Casimir bounds for spins 1 on a 10-site fragment of the body-centred cubic lattice

All 10 sites have spin s = 1. H = Σ J Sᵢ·Sⱼ over 15 bonds:
J = 2 on 1–2, 1–3, 2–6, 3–6, 3–7, 4–8, 5–8, 5–9, 8–10, 9–10
J = −1 on 1–4, 4–6, 4–7, 5–7, 7–10
Bound E₀, the lowest of its 59,049 energies, by splitting H into solvable pieces.

Bounds are rounded outwards (lower ones down, upper ones up). Gaps, the slack and its shares come from the printed numbers.

If H is a sum of pieces, E₀ is at least the sum of their lowest eigenvalues. S(A) sums the spins on the sites A, so S(A)² = Σ s(s+1) + 2Σ Sᵢ·Sⱼ. Two such spins of sizes a and b, coupled to c (written a ⊗ b → c), have S(A)·S(B) = [c(c+1) − a(a+1) − b(b+1)]/2. Images are under the 8 symmetries generated by (5 10) and (1 5)(2 9)(3 8)(4 7)(6 10).

Minimizing each bond, E₀ ≥ −10×2×1×(1 + 1) − 5×1×1 = −45. That would need S₃·S(1,6,7) = −3×2 = −6, below its minimum −4.

A star is a site with some of its neighbours. A linear program shares the couplings among stars:
  2 S₃·S(1,6,7) ≥ −2×1×(3 + 1) = −8; likewise S₈·S(4,5,10)
  2 S₂·S(1,6) ≥ −2×1×(2 + 1) = −6; likewise S₉·S(5,10)
  −S₁·S₄ ≥ −1×1 = −1; likewise S₄·S₆, S₅·S₇ and S₇·S₁₀
  −S₄·S₇ ≥ −1×1 = −1
So E₀ ≥ −2×8 − 2×6 − 4×1 − 1 = −33. Bicliques such as S(1,6)·S(2,3,4) gain nothing.

Any state's mean energy bounds E₀ from above. A collinear state with 2, 3, 8, 9 down satisfies every bond and gives −10×2 − 5×1 = −25. In a coupled state Sᵢ acts as gᵢS(A) (projection theorem), with g = 1 at first. Joining A to B adds the energy K times the product S(A)·S(B), where K = Σ J gᵢgⱼ over the bonds between them:
  Align S(1,6) to 2: g = 1/2.
  Align S(5,10) to 2: g = 1/2.
  S(5,10) with S₉, 2 ⊗ 1 → 1: product (2 − 6 − 2)/2 = −3, K = 2×2×(1/2) = 2, energy −6; g scales by (6 − 3)/2 = 3/2 and −1/2.
  S₄ with S(5,9,10), 1 ⊗ 1 → 2: product (6 − 2 − 2)/2 = 1, K = 0, energy 0; g scales by 1/2 and 1/2.
  S(4,5,9,10) with S₈, 2 ⊗ 1 → 1: product (2 − 6 − 2)/2 = −3, K = 2×(1/2) + 2×2×(3/8) = 2.5, energy −7.5; g scales by (6 − 3)/2 = 3/2 and −1/2.
  S(1,6) with S(4,5,8,9,10), 2 ⊗ 1 → 3: product (12 − 6 − 2)/2 = 2, K = −2×1×(1/2)×(3/4) = −0.75, energy −1.5; g scales by (6 + 2)/12 = 2/3 and 1/3.
  S(1,4,5,6,8,9,10) with S₂, 3 ⊗ 1 → 2: product (6 − 12 − 2)/2 = −4, K = 2×2×(1/3) = 4/3, energy −16/3; g scales by (12 − 4)/6 = 4/3 and −1/3.
  S(1,2,4,5,6,8,9,10) with S₇, 2 ⊗ 1 → 3: product (12 − 6 − 2)/2 = 2, K = −1×(1/3) − 2×1×(1/4) = −5/6, energy −5/3; g scales by (6 + 2)/12 = 2/3 and 1/3.
  S(1,2,4…10) with S₃, 3 ⊗ 1 → 2: product (6 − 12 − 2)/2 = −4, K = 2×2×(8/27) + 2×(1/3) = 50/27, energy −200/27.
So E₀ ≤ −6 − 7.5 − 1.5 − 16/3 − 5/3 − 200/27 = −794/27, with S = 2.

method | certified E₀ | relative gap to −31.207
15 bonds | ≥ −45.000 | 44%
+ 48 stars | ≥ −33.000 | 5.7%
+ 14 bicliques | ≥ −33.000 | 5.7%
+ mixtures of S(A)², S(B)², S(A)·S(B) (0.4 s) | ≥ −33.000 | 5.7%
SDP, ⟨O†O⟩ ≥ 0 for O linear in the spins (17 moments, <0.1 s) | ≥ −50.001 | 60%
SDP, O quadratic (290 moments, 0.2 s) | ≥ −31.321 | 0.37%
collinear | ≤ −25.000 | 20%
coupled | ≤ −29.407 | 5.8%
matrix-product state (37 multiplets kept, S = 2, 0.8 s) | ≤ −31.207 | 0

Uncertified ⟨Sᵢ·Sⱼ⟩, averaged over images, in the matrix-product state (coupled state in brackets): −1.434 (−1.417) on 1–2, −1.286 (−1.155) on 1–3, 0.844 (0.625) on 1–4, −1.282 (−1.417) on 3–7, 0.944 (0.667) on 4–7. The last split's slack, −31.207 + 33 = 1.793, divides among its pieces by how far their means in that state (from unrounded correlations) exceed their minima:
piece | mean | minimum | share with images
−S₁·S₄ | −0.844 | −1 | 35%
2 S₃·S(1,6,7) | −7.706 | −8 | 33%
2 S₂·S(1,6) | −5.737 | −6 | 29%
−S₄·S₇ | −0.944 | −1 | 3%